An acceptor in a spherical valence band under uniaxial strain

The Luttinger parameters are γ₁ = 1 and γ₂ = γ₃ = 0.1. With spin-3/2 matrices J, in effective atomic units, H = 0.625p² − 0.1(p·J)² + J_z² − 1/r. Enclose E, the lowest level with F_z = L_z + J_z = 3/2 and even parity, in the 3D continuum.

Bounds are rounded outwards (lower ones down, upper ones up). Gaps and percentages come from the printed numbers.

The bands' inverse masses are 0.8 and 1.2. At p = 0 the states J_z = 3/2, 1/2, −1/2, −3/2 have energies 2.25, 0.25, 0.25 and 2.25, so the lowest edge is E₀ = 0.25. The kinetic energy is ½p·Gp for a 12×12 matrix G, whose symmetric choice has eigenvalues 0.6 (×4), 1.1 (×6) and 1.5 (×2). The momenta commute, so 0.2iε_abc J_c can be added to G_ab for free, which makes them 0.8 (×10) and 2 (×2).

The kinetic energy is at least 0.4p², and the sector's lowest Coulomb level has n = 1, so E ≥ −1/(2·0.8·1²) + 0.25 ≥ −0.37500. From above, the trial function e^(−λr) with nℓ, m, spin = 1s, 0, 3/2 has ⟨H⟩ = 0.5λ² − λ + 2.25, and λ = 1 gives E ≤ 1.75.

To prove E ≥ ε, show that H − ε has no negative eigenvalue. For a share t of the kinetic energy, write H − ε = [t(p² + λ²)/2 − 1/r] + W. The bracket is diagonal in the Sturmians, which are Coulomb functions with the common exponent λ and ⟨1/r⟩ = 1. Its entries are tλn − 1, with n = radial nodes + ℓ + 1, so only the first few are negative. W is a sum of squares ‖Xψ‖². Projecting each Xψ on a few Sturmians can only lower it, and leaves a finite matrix (Bazley–Fox).

Take t = 0.79, λ = 1.2 and ε = −0.31881, so that W = ½p·(G − 0.79)p + diag(2.00001, 0.00001, 0.00001, 2.00001). Drop the last term, which is positive. Let c₁ to c₁₀ be ψ's coefficients on (nℓ, m, spin) = (1s, 0, 3/2), (2s, 0, 3/2), (3s, 0, 3/2), (3d, 2, −1/2), (3d, 1, 1/2), (3d, 0, 3/2), (4s, 0, 3/2), (4d, 2, −1/2), (4d, 1, 1/2), (4d, 0, 3/2). The bracket is nonnegative on all others, and on these it gives
  −0.052c₁² + 0.896c₂² + 1.844c₃² + 1.844c₄² + 1.844c₅² + 1.844c₆² + 2.792c₇² + 2.792c₈² + 2.792c₉² + 2.792c₁₀².
Projected on n ≤ 3, the term in p·(G − t)p adds
  0.1134(c₁ + (√2/3)c₂ − (√3/3)c₃ + (40√3/63)c₄ − (40√3/63)c₅ + (20√6/63)c₆ − (1/3)c₇ + (20√2/63)c₈ − (20√2/63)c₉ + (20/63)c₁₀)²
  + 0.1260(c₂ − (√2/2)c₇ + (20/21)c₈ − (20/21)c₉ + (10√2/21)c₁₀)²
  + 0.01406(c₄ − (20/41)c₅ + (10√2/41)c₆ + (√6/6)c₈ − (10√6/123)c₉ + (10√3/123)c₁₀)²
  + 0.01071(c₅ − (10√2/61)c₆ + (√6/6)c₉ − (10√3/183)c₁₀)²
  + 0.008380(c₆ + (√6/6)c₁₀)²
  + 0.01171(c₈ − (20/41)c₉ + (10√2/41)c₁₀)²
  + 0.008927(c₉ − (10√2/61)c₁₀)²
  + 0.006984(c₁₀)².
The sum has the diagonal 0.0614, 1.05, 1.88, 2.00, 2.00, 1.92, 2.87, 2.94, 2.94, 2.87. Eliminating c₁₀ down to c₁ gives the pivots 2.87, 2.94, 2.93, 2.86, 1.92, 1.99, 1.98, 1.88, 1.02, 0.039. With no negative pivots, E ≥ −0.31881.

Now every square is projected on n ≤ N + 1 and ℓ ≤ max ℓ + 1. The upper bound is Rayleigh–Ritz's on n ≤ N, with its own λ, and both are checked in interval arithmetic.
N | max ℓ | functions | λ | t | lower | upper | gap/binding | seconds, given λ
1 | 0 | 1 | 0.6 | 0.74 | 0.11 | 1.8 | 29 | 0.1
2 | 1 | 2 | 0.45 | 0.77 | 0.17 | 1.8 | 28 | 0.08
3 | 2 | 6 | 0.4 | 0.76 | 0.1891 | 0.19101 | 0.032 | 0.2
5 | 4 | 18 | 0.5 | 0.47 | 0.190690 | 0.190762 | 0.0012 | 0.1
7 | 5 | 34 | 0.5 | 0.47 | 0.1907371 | 0.1907478 | 1.8e-4 | 0.2
10 | 6 | 74 | 0.6 | 0.32 | 0.1907436 | 0.19074508 | 2.5e-5 | 0.2
14 | 7 | 122 | 0.4 | 0.74 | 0.19074475 | 0.190744976 | 3.8e-6 | 0.3
20 | 8 | 242 | 0.4 | 0.74 | 0.190744914 | 0.190744964 | 8.4e-7 | 0.4
The binding energy obeys 0.059255036 ≤ E₀ − E ≤ 0.059255086, and relative gaps use its lower end. The earlier lower bounds fall short of the best upper one by 955% (heaviest mass) and 860% (the worked projection).

Keeping only the lowest angular momenta, at N = 10 and the same λ, with t searched afresh:
max ℓ | its weight in ψ at N = 20 (uncertified) | lower | upper
0 | 4.5e-5 | 0.15 | 1.8
2 | 0.9968 | 0.1886 | 0.19099
4 | 0.0031 | 0.1907381 | 0.1907464

The best Ritz function's moments (uncertified), with the first trial's in brackets, are ⟨1/r⟩ ≈ 0.119 (1.00), ⟨r⟩ ≈ 9.83 (1.50), ⟨p²⟩ ≈ 0.127 (1.00), ⟨J_z⟩ ≈ −0.500 (1.50) and ⟨J_z²⟩ ≈ 0.250 (2.25).

Other levels, bounded the same way:
sector | level | lower | upper | level − E ≥ | ≤
F_z = 1/2, even | 1 | −0.259905 | −0.259873 | −0.450650 | −0.450617
F_z = 3/2, odd | 1 | 0.118564 | 0.118578 | −0.072181 | −0.072166
F_z = 1/2, odd | 1 | 0.118540 | 0.118551 | −0.072205 | −0.072193

The sector's lowest level of H + gJ_z² is concave in g, and its slope is the mean ⟨J_z²⟩. So the chords between lower bounds at ±g and E ≤ 0.190744964 enclose that mean.
g | lower at g | lower at −g | mean ≥ | ≤
0.3 | 0.265778277 | 0.115675880 | 0.25011 | 0.25024
0.03 | 0.198249247 | 0.183240270 | 0.250142 | 0.250157
0.003 | 0.191495361 | 0.189994464 | 0.250132 | 0.250167